Lower bounds from spin-reflection positivity for a C₁₂H₁₂ hydrocarbon with one square in the Hubbard model

The molecule is C₁₂H₁₂, with the SMILES C=CC=CC1=C(C=CC=C)C=C1. Its 12 carbons, numbered in that order, have one π orbital each, and the 12 bonds are 1–2–…–10, 11–12, 5–12 and 6–11. The Hamiltonian is H = −t Σ hᵢⱼ + U Σ nᵢ↑nᵢ↓, where hᵢⱼ = Σσ (c†ᵢσ cⱼσ + h.c.) hops along a bond. Here t = 1 and U = 1.5, so energies are in units of t.

E(M) is the lowest energy of this finite lattice model with 12 π electrons and Sᶻ = M, that is, with total spin at least M. We certify these energies and the spin gap.

Bounds are rounded outwards (lower ones down, upper ones up), unless marked ≈. Differences and percentages come from the printed numbers, and errors marked < are rounded up.

Atoms 1, 3, 5, 7, 9 and 11 form one sublattice, against six in the other, and we start from half the difference, M = 0. Exchange particles and holes for the down spins, with a sign on one sublattice. A state becomes a 924×924 matrix W, indexed by the occupations a of six up electrons and b of six down holes. H acts as L(W) = TW + WT + D∘W, where T is the spinless hopping, ∘ multiplies entries, and D(a, b) = 9 − 1.5a·b. The cross term is minus a Gram matrix.

Replacing a Hermitian W by |W| can't raise that term and changes no other, so some lowest state has W₀ ⪰ 0 (Lieb). If W ≻ 0 and L(W) ⪰ eW, then E(0) tr(W₀W) = tr(W₀L(W)) ≥ e tr(W₀W). This matrix form of Barta's bound needs only 924×924 factorizations for 853,776 amplitudes. The Hückel levels are ±2.323, ±1.695, ±1.545, ±0.902, ±0.729 and 0 (twice). W = 1 has L(W) = 2T, so the lowest six give e ≈ 2×(−7.194) = −14.388. The best determinant found gives −10.18360 and a converged Lanczos vector −10.62988. Errors below are measured from the latter, as shares of the correlation energy between the two, 0.44628.

The matrix exp(−βT) is a projected spin-density-wave state, and multiplying its entries by exp(−gD), a Gutzwiller factor, keeps it positive. With tr W² = 1 and δ = 10⁻⁷ added to the diagonal, the largest e and the Rayleigh quotient bracket E(0) (a dash is below −100):

β | g = 0 | g = 0.05 | g = 0.1 | g = 0.2 | g = 0.3
0.3 | [−12.3, −6.2] | [−12.4, −5.9] | [−12.5, −5.6] | [−12.7, −5.0] | [−12.8, −4.4]
0.5 | [−11.50, −8.4] | [−11.60, −8.1] | [−11.8, −7.9] | [−12.0, −7.2] | [−12.2, −6.6]
0.7 | [−14.5, −9.4] | [−11.25, −9.3] | [−11.29, −9.1] | [−11.52, −8.6] | [−11.8, −8.0]
1.5 | [–, −10.24] | [−40, −10.37] | [−18.7, −10.45] | [−10.91, −10.41] | [−11.13, −10.14]
3 | [–, −10.14] | [−56, −10.34] | [−30, −10.48] | [−20.2, −10.583] | [−17.3, −10.45]
10 | [–, −10.07] | [–, −10.28] | [−89, −10.42] | [−54, −10.547] | [−40, −10.43]

The best lower bound here, at β = 1.5 and g = 0.2, errs by 63%, and the best upper bound, at β = 3 and g = 0.2, by 11%. The latter state's own lower bound is worse than that of W = 1. Lanczos vectors grown from W = 1 needn't be positive, so δ is tuned for their lower bounds.

steps | least eigenvalue of W | δ | E(0) ≥ | error | E(0) ≤ | error
4 | −0.03 | 0.1 | −12.43 | 403% | −8.383 | 503%
8 | −0.01 | 0.03 | −11.19 | 126% | −10.418 | 47%
12 | −0.01 | 0.1 | −11.68 | 235% | −10.615 | 3.3%
16 | −5×10⁻⁴ | 0.003 | −10.96 | 74% | −10.62892 | 0.22%
24 | −7×10⁻⁵ | 0.003 | −11.00 | 83% | −10.62986 | 0.0045%
32 | −6×10⁻⁶ | 10⁻⁴ | −10.6391 | 2.1% | −10.62988 | <0.003%

After 83 Lanczos steps, W's eigenvalues begin 0.675, 0.649, 0.131, 0.116 and 0.107, and 32 of the 924 are below 10⁻⁷. With δ = 10⁻⁷ it proves −10.62991 ≤ E(0) ≤ −10.62988, in 9.7 s. Other sectors go the same way.

M | size of W | free electrons | E(M) ≥ | E(M) ≤ | E(M) − E(M − 1)
0 | 924 | −14.388 | −10.6300 | −10.6298 | –
1 | 792 | −14.388 | −10.5913 | −10.5912 | [0.0385, 0.0388]
2 | 495 | −12.930 | −9.4954 | −9.4953 | [1.0958, 1.0960]
3 | 220 | −11.126 | −8.2020 | −8.2019 | [1.2933, 1.2935]
4 | 66 | −8.036 | −5.9031 | −5.9030 | [2.2988, 2.2990]
5 | 12 | −4.646 | −3.5046 | −3.5045 | [2.3984, 2.3986]
6 | 1 | 0.000 | 0.0000 | 0.0000 | [3.5045, 3.5046]

So the ground state is a singlet, and the lowest state of higher spin is 0.0385 to 0.0388 above it, against 0.000 for free electrons.